Ground state of 7 particles with the Riesz repulsion 1/r² in a 3D harmonic trap

7 identical classical particles move in 3 dimensions, each with the energy U = ρ²/2 at distance ρ from the centre. Each of the 21 pairs adds v = 1/r², with r the straight-line distance. Enclose the lowest energy E₀ over all configurations.

Bounds are rounded outwards (lower ones down, upper ones up). Gaps come from the printed bounds.

The tangent in r² at r = 1.94 gives v ≥ 0.5314 − 0.070599r² (rounded outwards). As Σ_pairs r² ≤ 7 Σρ², each particle is left with U − 0.494193ρ² ≥ 0, and E₀ ≥ 11.159.

The best of 600 numerical descents (point group D5h), with its particles grouped by ρ, and with distances and energies from the unrounded positions:
particles | ρ | nearest r | ΣU | Σv within
7 | 1.25 to 1.33 | 1.56 to 1.83 | 5.987 | 5.987
The total, verified and rounded up, gives E₀ ≤ 11.974.

Let K(x, x′) = Σ_m K_m(ρ, ρ′) P_m(cos γ), with Legendre polynomials of the angle γ at the centre. If each K_m is a positive semidefinite form in a few functions of ρ, then Σ_ij K, with i = j included, is a sum of squares. Subtracting it and sharing the one-body terms among the pairs gives E₀ ≥ 21 min [v − 2K(x, x′) + W(x) + W(x′)] with W = [U − K(x, x)]/6. With functions adapted to the trial configuration above, a semidefinite program picks K at sampled positions, and the minimum is then bounded rigorously on small cells, and far out by the growth of U. Its dual, the relaxed optimum, is a pair distribution that no configuration need have. The table gives its (uncertified) particle count and mean ρ. Gaps are relative to 7a|v′(a)| = 5.75, with a = 1.56 the median nearest distance.
functions for m = 0, 1, … | relaxed optimum | lower bound | gap | seconds
2 1 | 7 at 1.26 | 11.224 | 13% | 3.6
3 1 1 1 | 7 at 1.25 | 11.648 | 5.7% | 3.9
4 2 1 1 1 | 7 at 1.29 | 11.885 | 1.5% | 4.0
4 3 2 2 1 1 1 | 7 at 1.3 | 11.908 | 1.1% | 4.7
5 3 3 2 2 2 1 1 1 | 7 at 1.31 | 11.910 | 1.1% | 4.9

A harmonic costs nothing on a thin shell where its own sum vanishes. On the trial's largest row, the unrounded angles give Σ_ij P_m(cos γ) = 0, 0.25, 0, 15.02, 12.3, 0.19, 5.64, 11.34 for m = 1 to 8. Of the best kernel's gap of 0.064 (with shares from unrounded values), 38% is the trial's Σ_ij K, led by m = 2 (26%) and m = 7 (12%). Passing from sampled positions to whole cells loses 1%, and the rest is pairs above the minimum.

In all, 11.910 ≤ E₀ ≤ 11.974, a gap of 1.1% against the tangent's 14%.